Borromean windows of AAAAB and its parts, in Yukawa wells

Particles move in the three-dimensional continuum at zero total momentum, with H = Σkᵢpᵢ² + gΣxᵢⱼ v(rᵢⱼ), p = −i∇ and v(r) = −exp(−r)/r. Here k = ħ²/2m is 1 for A and 1/10 for B, and x is 0.91 for AA and 1 for AB. Like particles are bosons. For AAA, AAB, AAAA, AAAB and AAAAB, numbered as written, bound the critical g above which H has negative spectrum. Which can be bound while none of their parts is?

Bounds are rounded outwards (lower ones down, upper ones up), which can only narrow a proved window. The table's ratios come from the printed bounds, and are also rounded outwards.

Counting nodes at zero energy shows that p² + gv first binds at g₀ ∈ [1.6798, 1.6799]. So a pair binds at g₀(kᵢ + kⱼ)/x, which is in [3.691, 3.693] for AA and [1.847, 1.848] for AB.
If the kinetic energy T is at least Σaᵢⱼpᵢⱼ², with each pᵢⱼ conjugate to rᵢⱼ, then H ≥ 0 for g ≤ g₀ min(a/x). The naive shares (kᵢ + kⱼ)/(number of bodies − 1) drop each pair's overall motion, and Hall and Post's (kᵢ + kⱼ)(mᵢ + mⱼ)/Σm do not. Better still, take a simplex with squared edges Dᵢⱼ, put (Dⱼₗ − Dᵢₗ)/2Dᵢⱼ of each spectator's pₗ into pᵢⱼ, match T whenever pᵢ = −pⱼ and the rest vanish, and tune D until a is nearly proportional to x. Shares and their equations are exact rationals, used unrounded, and decimals of a/x are rounded down. In the other direction, a trial state has negative energy above g = ⟨T⟩/⟨−Σxv⟩.

AAA. For AA, the naive a/x = 1.098 gives 1.844, and Hall and Post's 1.465 gives 2.460. A Gaussian with ⟨r²⟩ ≈ 4.05 has ⟨T⟩ ≤ 2.224 and ⟨Σxv⟩ ≤ −0.5599, so its energy is negative from g = 3.973.

AAB. For AA and AB, the naive a/x = (1.098, 11/20) gives 0.923, and Hall and Post's (0.3663, 1.008) gives only 0.615. Edges D₁₂ = 48 and D₁₃ = 29 give p₁₂ = (p₁ − p₂)/2 and p₁₃ = (p₁ − p₃)/2 − (19/58)p₂. Matching needs
a₁₂ + 1.3698 a₁₃ ≈ 2
(1/4) a₁₂ + 1.0297 a₁₃ ≈ 1.1
so T ≈ 0.8042 p₁₂² + 0.8730 (p₁₃² + p₂₃²). Now a/x ≥ (0.8836, 0.8730), and nothing binds up to 1.466. A Gaussian with ⟨r²⟩ ≈ (5.96, 3.63) has ⟨T⟩ ≤ 1.386 and ⟨Σxv⟩ ≤ −0.5819, so its energy is negative from g = 2.382.

AAAA. For AA, the naive a/x = 0.7326 gives 1.230, and Hall and Post's 1.098 gives 1.844. A Gaussian with ⟨r²⟩ ≈ 4.05 has ⟨T⟩ ≤ 3.336 and ⟨Σxv⟩ ≤ −1.119, so its energy is negative from g = 2.982.

AAAB. For AA and AB, the naive a/x = (0.7326, 11/30) gives 0.615, and Hall and Post's (0.3381, 0.9307) gives only 0.567. Edges D₁₂ = 88 and D₁₄ = 53 give p₁₂ = (p₁ − p₂)/2 and p₁₄ = (p₁ − p₄)/2 − (35/106)(p₂ + p₃). Matching needs
(3/2) a₁₂ + 1.3784 a₁₄ ≈ 2
(1/2) a₁₂ + 1.0577 a₁₄ ≈ 1.1
so T ≈ 0.6676 (p₁₂² + p₁₃² + p₂₃²) + 0.7244 (p₁₄² + p₂₄² + p₃₄²). Now a/x ≥ (0.7336, 0.7243), and nothing binds up to 1.216. A Gaussian with ⟨r²⟩ ≈ (5.57, 3.38) has ⟨T⟩ ≤ 2.256 and ⟨Σxv⟩ ≤ −1.138, so its energy is negative from g = 1.983.

AAAAB. For AA and AB, the naive a/x = (0.5494, 11/40) gives 0.461, and Hall and Post's (0.3139, 0.8642) gives 0.527. Edges D₁₂ = 15 and D₁₅ = 9 give p₁₂ = (p₁ − p₂)/2 and p₁₅ = (p₁ − p₅)/2 − (1/3)(p₂ + p₃ + p₄). Matching needs
2 a₁₂ + (25/18) a₁₅ = 2
(3/4) a₁₂ + (13/12) a₁₅ = 11/10
so T = (46/81) (p₁₂² + p₁₃² + p₁₄² + p₂₃² + p₂₄² + p₃₄²) + (28/45) (p₁₅² + p₂₅² + p₃₅² + p₄₅²). Now a/x ≥ (0.6240, 28/45), and nothing binds up to 1.045. A Gaussian with ⟨r²⟩ ≈ (5.31, 3.22) has ⟨T⟩ ≤ 3.186 and ⟨Σxv⟩ ≤ −1.876, so its energy is negative from g = 1.699.

Sums of correlated Gaussians (their number and time in brackets) give upper bounds. The last column is the critical g relative to the g at which one of the cluster's pairs first binds, so it is at most 1.
cluster | critical g ≥ | ≤, small basis | ≤, large basis | ratio
AAA | 2.460 | 3.002 (8, 0.4 s) | 2.989 (32, 4.0 s) | [0.666, 0.810]
AAB | 1.466 | 1.765 (8, 0.2 s) | 1.738 (32, 2.0 s) | [0.793, 0.941]
AAAA | 1.844 | 2.427 (6, 1.3 s) | 2.414 (28, 27 s) | [0.499, 0.655]
AAAB | 1.216 | 1.591 (6, 0.4 s) | 1.563 (28, 8.6 s) | [0.658, 0.847]
AAAAB | 1.045 | 1.413 (6, 1.9 s) | 1.398 (28, 60 s) | [0.565, 0.757]
AAA is bound with no bound part for 2.989 < g ≤ 3.691. AAB is bound with no bound part for 1.738 < g ≤ 1.847. AAAA is bound with no bound part for 2.414 < g ≤ 2.460. AAAB has negative spectrum before any pair does, but AAB is only excluded up to 1.466, so which of them binds first is undecided. AAAAB has negative spectrum before any pair does, but AAAB is only excluded up to 1.216, so which of them binds first is undecided.